⁸⁷Tc in the p1/2–g9/2 shell model with pairing and quadrupole forces, spin 9/2

⁸⁷Tc is modelled as five protons and six neutrons outside an inert ⁷⁶Sr core, in the finite basis of the orbits 1p1/2 and 0g9/2 at ε = 0 and 0.9 MeV. They interact only through isovector pairing of time-reversed states, with G = 0.25 MeV (so that a J = 0 pair in one orbit gains (j + ½)G), and the force −0.05 MeV·(r₁r₂/b²)² P₂(cos θ₁₂) between distinct nucleons, for oscillator orbitals of length b. Bound E, the lowest of the 3,414 levels with spin I = 9/2 and either parity.

Bounds are rounded outwards (lower ones down, upper ones up). Gaps come from the printed numbers.

Diagonal elements of the interaction V, in MeV:
p1/2–p1/2, J = 0, 1: −0.25, 0
p1/2–g9/2, J = 4, 5: 0, 0 (T = 0) and 0, 0 (T = 1)
g9/2–g9/2, J = 0…9: −1.62, −0.32, −0.24, −0.13, −0.01, 0.11, 0.18, 0.18, 0.07, −0.20
Between J = 0 pairs in p1/2, g9/2, V ≈ [−0.25, −0.56; −0.56, −1.62].

Average over all determinants of protons (p1/2)² (g9/2)³, neutrons (p1/2)² (g9/2)⁴. Pair counts times means of the unrounded V, isospin 0 then 1, are 3·0 + 3·(−0.250) for p1/2–p1/2 and 6.6·(−0.033) + 14.4·0.013 for g9/2–g9/2, with a mean of 0 for the other 28 pairs. With Σε = 6.3, this centroid, taken without regard to spin, is 5.52.

H is the sum over 55 pairs of V + (ε₁ + ε₂)/10, whose lowest eigenvalues, with their (J, T), are at least −1.659 (0⁺, 1), −0.143 (1⁺, 0), −0.059 (2⁺, 1) and −0.029 (0⁺, 1). So E ≥ 55·(−1.659) ≥ −91.25. By Sasaki's bound one pair state holds at most (11 − 1)/2 = 5 pairs, so filling the multiplets gives E ≥ 15·(−1.659) + 15·(−0.143) + 25·(−0.059) ≥ −28.51.

Minimizing ⟨H⟩ over two-body density matrices that obey necessary conditions gives a lower bound. Coupled to good angular momentum, the matrix has 18 entries, with ⟨I²⟩ = 99/4 (which fixes the spin only on average) and ⟨T²⟩ ≥ 3/4. D, Q and G require ⟨O†O⟩ ≥ 0 for O = aa, a†a† and a†a, and T1 and T2 require ⟨O†O + OO†⟩ ≥ 0 for a†a†a† and a†a†a, in blocks labelled by the rank, parity and isospin of O. Where a row's optimum clearly violates a block not yet imposed, one is named.
conditions | blocks, largest size | E ≥ | gap | violated eigenvalue | time
D | 14, 2 | −50.34 | 1074% | G(1⁺, 0): −9.4 | 10 ms
DQ | 28, 2 | −47.62 | 1016% | G(1⁺, 0): −4.5 | 20 ms
DG | 38, 2 | −2.07 | 59% | T2(5/2⁺, 1/2): −0.24 | 30 ms
DQG | 52, 2 | −2.07 | 59% | T2(5/2⁺, 1/2): −0.24 | 40 ms
+T1 | 93, 5 | −1.89 | 56% | T2(5/2⁺, 1/2): −0.18 | 80 ms
+T2 | 140, 16 | −0.24 | 21% | – | 0.2 s
From above, diagonalization in the better parity sector (17,426 states, 1 s) gives 0.76. So −0.24 ≤ E ≤ 0.76 MeV, with the lower bound from the +T2 row, whose own certificate isn't printed. Gaps to that upper bound are shares of 4.76 MeV, the trial state's gain below the centroid.

In the trial state, the DQG certificate's squares make up its gap of 2.83 MeV (G 61%, D 39%). Of its 24 G blocks, these matter most. Listed, from unrounded values, are the lowest eigenvalue at the DQ optimum, the MeV lost if the block is dropped, its squares' value in the trial state, and the main transitions in its leading square.
block | eigenvalue | loss | value | transitions
(7⁺, 0) | −1.66 | 1.1 | 0.33 | 100% g9/2→g9/2
(3⁺, 0) | −1.45 | 1.0 | 0.29 | 100% g9/2→g9/2
(5⁻, 0) | −2.77 | 0.72 | 0.14 | 78% g9/2→p1/2, 22% p1/2→g9/2
(4⁻, 0) | −2.77 | 0.70 | 0.12 | 78% g9/2→p1/2, 22% p1/2→g9/2
(1⁺, 0) | −4.50 | 0.55 | 0.003 | 94% p1/2→p1/2, 6% g9/2→g9/2
(5⁺, 0) | −1.73 | 0.51 | 0.12 | 100% g9/2→g9/2
(1⁺, 1) | −1.58 | 0.37 | 0.44 | 100% g9/2→g9/2
(0⁺, 1) | −0.38 | 0.24 | 0.08 | 100% g9/2→g9/2

The orbits' occupations (uncertified), and the number of pairs in the fullest J = 0 isotriplet:
optimum | p1/2 | g9/2 | pairs
DQ | 2.00 | 9.00 | 31.00
DQG | 2.92 | 8.08 | 4.11
+T1 | 3.57 | 7.43 | 3.84
+T2 | 3.61 | 7.39 | 3.60
diagonalization | 3.68 | 7.32 | 3.34

The lowest level of each of these spins, with the same H, has these two lower bounds and upper bound:
I | DQG | +T2 | E ≤
1/2 | −2.20 | −0.46 | 0.78
3/2 | −2.18 | −0.46 | 1.81
5/2 | −2.16 | −0.40 | 1.81
7/2 | −2.12 | −0.33 | 1.39
9/2 | −2.07 | −0.24 | 0.76
11/2 | −2.01 | −0.12 | 1.84
13/2 | −1.95 | 0.02 | 1.86
These figures can't order I = 1/2, 3/2, 5/2, 7/2, 11/2 or 13/2 against I = 9/2.